The Hartree–Fock weight in GeCl, from energy moments

GeCl has a bond of 2.20 Å, with z pointing from Ge to Cl. Ĥ is the Coulomb Hamiltonian of 11 electrons (38 more are frozen) in 8 orbitals: 9σ² 10σ² 5π⁴ 11σ² 6π¹ of Hartree–Fock (ROHF) in cc-pVTZ, and the 2 virtual combinations closest to the STO-3G space. Its rounded integrals define a finite-basis problem, not the continuum one. Energies are in mEh, with totals counted from E(ROHF) = −2534.942 Eh. The spin-averaged Fock levels are 9σ −1073 (92% on Cl), 10σ −627 (62% on Ge), 5π −466/−463, 11σ −429 (55% on Ge), 6π −112/69 and 12σ 238 (74% on Ge). Percentages are uncertified weights of orbitals on atoms and, below, of vectors in excitations i → a of the ROHF determinant (only the largest are listed).

ψ is the lowest of 252 ²B₁ states (in C₂v), with energy E₀. Bound w = |⟨Φ|ψ⟩|², for the ROHF determinant Φ, from its Lanczos coefficients a_k (diagonal) and b_k, which encode its energy moments, and a sharp floor under the second level. Bounds are rounded outwards. Widths are taken from the printed bounds; other table entries, intermediate steps and diagnostics use unrounded values.

As exceptions, (V/D)², the share of the variance and the share of the slack come from the printed numbers.

The second ²B₁ level (89% 5π → 6π), rounded down, is β = 217. A verified Cholesky factorization of Ĥ − β plus a rank-one term proves that only ψ lies below it (this step needs the whole matrix, and is not timed below). So w is Φ's whole weight below 217. These are the heaviest excitations in ψ, each with the norm V and mean energy D of its part of ĤΦ, and the first-order weight (V/D)² (all uncertified):
excitation | coupling V | energy D | (V/D)² | weight in ψ
10σ 11σ → 6π² | 55 | 848 | 0.0042 | 0.0069
11σ² → 12σ² | 73 | 841 | 0.0075 | 0.0058
5π 11σ → 6π 12σ | 58 | 850 | 0.0047 | 0.0047
11σ² → 6π² | 37 | 565 | 0.0043 | 0.0043
10σ² → 6π² | 55 | 945 | 0.0034 | 0.0039

Their V² make up 64% of the variance, b₁² = 158.55². With a₁ = 0, Cantelli's inequality gives w ≥ 217²/(217² + 158.55²) ≈ 0.651. Next, a₂ = 1077.25, so the Ritz values are 538.625 ∓ √(538.625² + 158.55²) = −22.85 and 1100.10. As E₀ is below the first, averaging (Ĥ − 1100.10)² in Φ gives w ≤ (158.55² + 1100.10²)/1122.95² ≈ 0.980 (Gauss). For the other side, the pivots of the Lanczos matrix minus β start from d₁ = −217, with d₂ = 1077.25 − 217 + 158.55²/217 = 976.1. Closing the chain with a* = β + b₂²/d₂ = 217 + 524.57²/976.1 = 498.9 makes β an eigenvalue, with the levels −41.3, 217 and 1400.4 (Gauss–Radau) and the lowest eigenvector (1, −0.2603, 0.2528). No spectrum with these moments has less weight below β (Chebyshev–Markov–Stieltjes), so w ≥ 1/(1 + 0.2603² + 0.2528²) ≈ 0.883.

Repeating this for 10 steps (0.7 ms to find a_k and b_k), the lowest levels also enclose E₀ (Lehmann, Ritz). The last column uses the uncertified w = 0.96526:
k | a_k | b_k | d_k | a* | E₀ ≥ | E₀ ≤ | w ≥ | w ≤ | width/(1 − w)
1 | 0 | 159 | −217 | 101 | −115.9 | 0 | 0.651 | 1 | 10
2 | 1077 | 525 | 976 | 499 | −41.3 | −22.8 | 0.883 | 0.980 | 2.8
3 | 1892 | 863 | 1393 | 752 | −30.6 | −26.1 | 0.942 | 0.972 | 0.86
4 | 2412 | 1327 | 1660 | 1278 | −28.5 | −26.9 | 0.956 | 0.969 | 0.37
5 | 3093 | 1443 | 1815 | 1365 | −27.81 | −27.21 | 0.9618 | 0.9673 | 0.16
6 | 3237 | 1665 | 1873 | 1698 | −27.60 | −27.33 | 0.9638 | 0.9666 | 0.081
7 | 3588 | 1599 | 1890 | 1570 | −27.51 | −27.39 | 0.9647 | 0.9661 | 0.040
8 | 2397 | 897 | 827 | 1190 | −27.476 | −27.435 | 0.96507 | 0.96564 | 0.016
9 | 2167 | 1250 | 977 | 1816 | −27.469 | −27.451 | 0.96516 | 0.96545 | 0.0083
10 | 3181 | 1383 | 1365 | 1619 | −27.4655 | −27.4579 | 0.96521 | 0.96535 | 0.0040

At k = 3, 78% of the slack is in the lower bound, whose spectrum puts 0.038 at 217. The true second level has 5.3×10⁻⁵, and the heaviest excited levels have 0.0029 at 234 (86% 5π → 6π), 0.0036 at 472 (74% 11σ² → 6π²) and 0.0030 at 746 (44% 10σ 11σ → 6π²), uncertified. Lowering β to 95 or 21 would leave w ≥ 0.880 or 0.603. Knowing E₀ = −27.46 would give Eckart's w ≥ 217/244.46 ≈ 0.887, and Gordon's w ≤ 1/(1 + (27.46/158.55)²) ≈ 0.971, and then [0.953, 0.968] at k = 2, [0.9625, 0.9662] at k = 3 and [0.9643, 0.9658] at k = 4.

Varying Ge–Cl, with new orbitals each time:
Ge–Cl | b₁ | a₂ | b₂ | β | w ≥ (Cantelli) | w at k = 2 | w later | heaviest excitation
1.90 Å | 163 | 1260 | 614 | 274 | 0.739 | [0.913, 0.985] | [0.9681, 0.9722] at k = 5 | 0.80% 11σ² → 6π²
2.20 Å | 159 | 1077 | 525 | 217 | 0.651 | [0.883, 0.980] | [0.9638, 0.9666] at k = 6 | 0.69% 10σ 11σ → 6π²
2.60 Å | 150 | 895 | 414 | 157 | 0.523 | [0.845, 0.975] | [0.9569, 0.9599] at k = 7 | 1.0% 10σ² → 6π²
3.00 Å | 142 | 799 | 324 | 114 | 0.390 | [0.821, 0.972] | [0.9507, 0.9541] at k = 8 | 1.4% 10σ² → 6π²
3.50 Å | 136 | 750 | 237 | 80 | 0.256 | [0.819, 0.970] | [0.9463, 0.9495] at k = 9 | 1.5% 10σ² → 6π²

So w falls at each step from 1.90 Å to 3.50 Å.